Critical couplings of the finite-range well r²(1 − r²)², from Birman–Schwinger traces

In the continuum in three dimensions, H = −∇² − g v(r) (ħ = 1, mass ½), with v(r) = r²(1 − r²)² for r < 1 and v = 0 beyond. Bound states with ℓ = 3 appear at couplings g₁ < g₂ < …. Bound the first two from the sums Tₙ = Σⱼ gⱼ⁻ⁿ, then repeat for ℓ = 4 and for ℓ = 5.

Bounds are rounded outwards (lower ones down, upper ones up). Percentages come from the printed numbers.

At zero energy the radial function is r³f, with f″ + 8f′/r = −g v f and f(0) = 1. It joins 1/r⁴ at r = 1 when the Jost function D(g) = f(1) + f′(1)/7 vanishes. In f = Σ(−g)ⁿfₙ, with f₀ = 1, the step from v fₙ to fₙ₊₁ turns r^p into r^(p+2)/((p + 2)(p + 9)). With D = Σ(−g)ⁿdₙ, so that dₙ₊₁ = ∫₀¹ r v fₙ dr/7:

v f₀ = r² − 2r⁴ + r⁶
f₁ = r⁴/44 − r⁶/39 + r⁸/120
d₁ = 1/28 − 1/21 + 1/56 = 1/168 ≈ 0.005952381
v f₁ = r⁶/44 − 61r⁸/858 + 471r¹⁰/5720 − 11r¹²/260 + r¹⁴/120
f₂ = r⁸/5280 − 61r¹⁰/145860 + 157r¹²/434720 − 11r¹⁴/76440 + r¹⁶/44160
d₂ = 1/2464 − 61/60060 + 157/160160 − 11/25480 + 1/13440 = 59/4484480 ≈ 0.00001315649
d₃ ≈ 1.532717×10⁻⁸, d₄ ≈ 1.104048×10⁻¹¹, d₅ ≈ 5.402946×10⁻¹⁵, d₆ ≈ 1.912820×10⁻¹⁸

Decimals are shown rounded, and later steps use unrounded values. D is the determinant Π(1 − g/gⱼ) of a positive kernel, so T₁ = d₁, T₂ = d₁T₁ − 2d₂, and so on by Newton's identities:

T₂ = 1/28224 − 59/2242240 = 23/2522520 ≈ 9.117866×10⁻⁶
T₃ = 23/423783360 − 59/753392640 + 772069/16790861767680 = 157/7155196776 ≈ 2.194209×10⁻⁸
T₄ ≈ 1.3060770×10⁻¹⁰ − 1.1995908×10⁻¹⁰ + 9.123313×10⁻¹¹ − 4.416192×10⁻¹¹ ≈ 5.771983×10⁻¹¹
T₅ ≈ 1.559382×10⁻¹³, T₆ ≈ 4.251414×10⁻¹⁶

Positivity means Tₙ^(−1/n) < g₁ < Tₙ₋₁/Tₙ. By Bonferroni's inequalities, the first zero of D cut off at order n is a lower bound for odd n and an upper one for even n. A validated node count gives 364.871 < g₁ < 364.872, and brackets give each printed bound's relative error, from the middle of that interval.

n | Tₙ^(−1/n) | Tₙ₋₁/Tₙ | zero at order n
1 | 168 (54%) | none | 168 (54%)
2 | 331 (9.3%) | 653 (79%) | none
3 | 357.1 (2.1%) | 416 (14%) | 292 (20%)
4 | 362.8 (0.57%) | 381 (4.4%) | none
5 | 364.25 (0.17%) | 370.2 (1.5%) | 359.8 (1.4%)
6 | 364.67 (0.055%) | 366.8 (0.53%) | 365.44 (0.16%)

Four traces also define a 2×2 Ritz problem, (T₁ − gT₂)(T₃ − gT₄) = (T₂ − gT₃)², or g² − 3201.370g + 1059028 = 0. Its roots G₁ ≈ 374.64875 and G₂ ≈ 2826.7 give g₁ ≤ 374.7, 1.6 times closer than T₃/T₄, and g₂ ≤ 2827. Taking G₂⁻⁴ ≈ 1.57×10⁻¹⁴ out of T₄ raises that trace's bound from 362.801 to g₁ ≥ 362.825, which removes 1.2% of its error. Taking G₁⁻² ≈ 7.1245×10⁻⁶ out of T₂ gives g₂ ≥ 708, which is 26% below the node count's g₂ ≈ 955.62.

For ℓ = 4, the divisor is (p + 2)(p + 11) and D = f(1) + f′(1)/9:
v f₀ = r² − 2r⁴ + r⁶
f₁ = r⁴/52 − r⁶/45 + r⁸/136
d₁ = 1/36 − 1/27 + 1/72 = 1/216 ≈ 0.004629630
v f₁ = r⁶/52 − 71r⁸/1170 + 5651r¹⁰/79560 − 113r¹²/3060 + r¹⁴/136
f₂ = r⁸/7072 − 71r¹⁰/222300 + 5651r¹²/20049120 − 113r¹⁴/985320 + r¹⁶/54400
d₂ = 1/3744 − 71/105300 + 5651/8592480 − 113/385560 + 1/19584 = 10201/1202947200 ≈ 8.480006×10⁻⁶
d₃ ≈ 8.520866×10⁻⁹, d₄ ≈ 5.438767×10⁻¹²
T₂ = 1/46656 − 10201/601473600 = 1009/225552600 ≈ 4.473458×10⁻⁶
T₃ = 1009/48719361600 − 10201/259836595200 + 53214281/2081724188544000 ≈ 7.013762×10⁻⁹
T₄ ≈ 3.247112×10⁻¹¹ − 3.793495×10⁻¹¹ + 3.944846×10⁻¹¹ − 2.175507×10⁻¹¹ ≈ 1.222956×10⁻¹¹
Then g² − 4576.614g + 2258938 = 0, so 534.7 ≤ g₁ ≤ 563 and, from T₃, 893 ≤ g₂ ≤ 4014.

For ℓ = 5, the divisor is (p + 2)(p + 13) and D = f(1) + f′(1)/11:
v f₀ = r² − 2r⁴ + r⁶
f₁ = r⁴/60 − r⁶/51 + r⁸/152
d₁ = 1/44 − 1/33 + 1/88 = 1/264 ≈ 0.003787879
v f₁ = r⁶/60 − 9r⁸/170 + 807r¹⁰/12920 − 127r¹²/3876 + r¹⁴/152
f₂ = r⁸/9120 − 3r¹⁰/11900 + 269r¹²/1188640 − 127r¹⁴/1356600 + r¹⁶/65664
d₂ = 1/5280 − 9/18700 + 269/568480 − 127/596904 + 1/26752 = 471/79587200 ≈ 5.918037×10⁻⁶
d₃ ≈ 5.220898×10⁻⁹, d₄ ≈ 2.987436×10⁻¹²
T₂ = 1/69696 − 471/39793600 = 1237/492445800 ≈ 2.511952×10⁻⁶
T₃ = 1237/130005691200 − 157/7003673600 + 2384251/152224845696000 ≈ 2.760854×10⁻⁹
T₄ ≈ 1.04577796×10⁻¹¹ − 1.48658225×10⁻¹¹ + 1.97761273×10⁻¹¹ − 1.19497438×10⁻¹¹ ≈ 3.418341×10⁻¹²
Then g² − 6235.149g + 4301029 = 0, so 735 ≤ g₁ ≤ 790 and, from T₃, 1109 ≤ g₂ ≤ 5446.

In these two cases node counts give g₁ ≈ 540.31 and 747.36, and g₂ ≈ 1223.9 and 1523.4, so g₂/g₁ goes from 2.62 to 2.27 and 2.04. Bargmann's 1/T₁ now falls short of g₁ by 60% and 65%, and T₂^(−1/2) by 12% and 16%. These intervals don't order the second ℓ = 3 level and the first ℓ = 5 level, which the node count puts at g ≈ 955.62 and 747.36.